Certifying the spin gap of a seven-site cluster with 14 bonds in the Hubbard model

The seven sites have one orbital each, and the 14 bonds are 1–2–3–4–5–6, 1–6, 1–7, 2–6, 2–7, 3–5, 3–7, 4–6, 4–7 and 5–7. The Hamiltonian is H = −t Σ hᵢⱼ + U Σ nᵢ↑nᵢ↓, where hᵢⱼ = Σσ (c†ᵢσ cⱼσ + h.c.) hops along a bond. Here t = 1 and U = 6, so energies are in units of t.

For six electrons in this finite lattice model, E(S) is the lowest energy with total spin S. Which spin lies lowest, and by how much?

Bounds are rounded outwards (lower ones down, upper ones up). Gaps and percentages come from the rounded numbers.

The one-electron levels are −4.062, −1.156, −0.398, 0.544, 1, 1.577 and 2.495, so six free electrons close a shell below a gap of 0.942. Site by site, the frontier orbitals are (0.04, −0.26, −0.43, 0.25, 0.25, 0.68, −0.40) at −0.398 and (0.44, −0.50, −0.43, 0.11, 0.11, −0.26, 0.53) at 0.544.

S | multiplets | free electrons | E(S) ≤ (numerical eigenvector)
0 | 490 | −11.23 | −6.511
1 | 588 | −10.29 | −6.148
2 | 140 | −8.13 | −5.165
3 | 7 | −2.50 | −2.495

The trial states suggest Δ = E(1) − E(0) ≈ 0.363, but a positive lower bound on Δ needs a lower bound on E(1) above −6.511. We minimize ⟨H⟩ over moments for which ⟨A†B⟩ is a positive semidefinite matrix, and verify the dual solution in interval arithmetic. The sector enters as ⟨A†Z⟩ = 0 for Z = Σnᵢ − 6 and the total Sᶻ − S and S⁺, which annihilate a multiplet's top state. Operators that lead to an impossible sector are set to annihilate the state. Moments are averaged over the symmetry (4↔5). Rung 0 draws A and B from 1, cᵢσ, nᵢ, nᵢ↑nᵢ↓, cᵢ↑cᵢ↓ and the spins Sᵢ, and each later rung adds a family, all together with adjoints, spin-rotated images and i ↔ j.

rung | added | moments | seconds | E(0) ≥ | E(1) ≥ | Δ ≥ | Δ ≤
0 | – | 123 and 223 | 0.1 | −11.135 | −10.286 | −3.775 | 4.987
1 | nᵢ↓cᵢ↑ on the 7 sites | 170 and 317 | 0.2 | −7.628 | −7.202 | −0.691 | 1.480
2 | Sᶻᵢcⱼ↑ + S⁻ᵢcⱼ↓ on the 14 bonds | 519 and 1099 | 1.2 | −6.809 | −6.509 | 0.002 | 0.661
3 | Sᶻᵢcₖ↑ + S⁻ᵢcₖ↓ on the 7 pairs i, k two bonds apart | 755 and 1687 | 3.8 | −6.700 | −6.379 | 0.132 | 0.552
4 | three-site density matrices, ρ ⪰ 0 on the 27 connected triples | 1702 and 3925 | 34 | −6.672 | −6.322 | 0.189 | 0.524
5 | c†ᵢσ cⱼσ′ and cᵢσ cⱼσ′ on the 14 bonds | 1831 and 4295 | 40 | −6.667 | −6.300 | 0.211 | 0.519

Rung 2 is the first to prove Δ > 0, and the last bracket is 85% as wide as the expected gap. For the other spins, rung 1 without the condition on S⁺ gives E(S) ≥ −5.747 for all S ≥ 2. So the ground state is a singlet, and these bounds put every other spin at least 0.211 higher. Here the sectors are small enough for verified Cholesky factorizations of H − E. With the numerical eigenvectors they give −6.5115 ≤ E(0) ≤ −6.5114 and −6.1485 ≤ E(1) ≤ −6.1484, so 0.3629 ≤ Δ ≤ 0.3631. The differences of each rung's two lower bounds, 0.426, 0.300, 0.321, 0.350 and 0.367 from rung 1 on, are only estimates. At rung 3, a rotation-invariant mixture with only ⟨S²⟩ ≥ 2 has 755 moments and gives E(1) ≥ −6.553, a loss of 0.174. Keeping Sᶻ = 1 but dropping the condition on S⁺ gives −6.379, with no loss at these digits.

Some uncertified moments at rung 5, beside the symmetry-averaged trial states', are:

moment | S = 0, optimum | S = 0, trial | S = 1, optimum | S = 1, trial
⟨Sᶻ₁⟩ | 0.000 | 0.000 | 0.037 | 0.003
⟨Sᶻ₂⟩ | 0.000 | 0.000 | 0.071 | 0.033
⟨Sᶻ₃⟩ | 0.000 | 0.000 | 0.283 | 0.396
⟨Sᶻ₄⟩ | 0.000 | 0.000 | 0.062 | −0.018
⟨Sᶻ₆⟩ | 0.000 | 0.000 | 0.271 | 0.320
⟨Sᶻ₇⟩ | 0.000 | 0.000 | 0.213 | 0.284
⟨h₁₂⟩ | 1.022 | 1.073 | 0.964 | 1.072
⟨h₁₆⟩ | 0.865 | 0.881 | 0.610 | 0.565
⟨h₁₇⟩ | 0.397 | 0.326 | 0.721 | 0.738
⟨h₂₃⟩ | 0.497 | 0.438 | 0.604 | 0.586
⟨h₂₆⟩ | 0.467 | 0.468 | 0.563 | 0.586
⟨h₂₇⟩ | 0.735 | 0.755 | 0.514 | 0.473
⟨h₃₄⟩ | 0.386 | 0.326 | 0.467 | 0.410
⟨h₃₇⟩ | 0.988 | 1.058 | 0.405 | 0.126
electrons per orbital at −1.156 | 1.655 | 1.670 | 1.583 | 1.632
electrons per orbital at −0.398 | 1.495 | 1.552 | 1.113 | 1.057
electrons per orbital at 0.544 | 0.426 | 0.357 | 0.788 | 0.868
electrons per orbital at 1.000 | 0.264 | 0.245 | 0.361 | 0.209

For other values of U the first rungs give these lower bounds on Δ.

U | E(0) ≤ | E(1) ≤ | difference | rung 1 | rung 2 | rung 3
−8 | −27.838 | −22.756 | 5.082 | 3.722 | 3.997 | 4.209
−2 | −14.340 | −12.820 | 1.520 | 1.155 | 1.245 | 1.343
1 | −9.993 | −9.239 | 0.754 | 0.650 | 0.713 | 0.732
2 | −8.963 | −8.349 | 0.614 | 0.287 | 0.498 | 0.549
4 | −7.464 | −7.020 | 0.444 | −0.321 | 0.182 | 0.285
8 | −5.884 | −5.562 | 0.322 | −0.898 | −0.100 | 0.043
16 | −4.700 | −4.451 | 0.249 | −1.139 | −0.248 | −0.097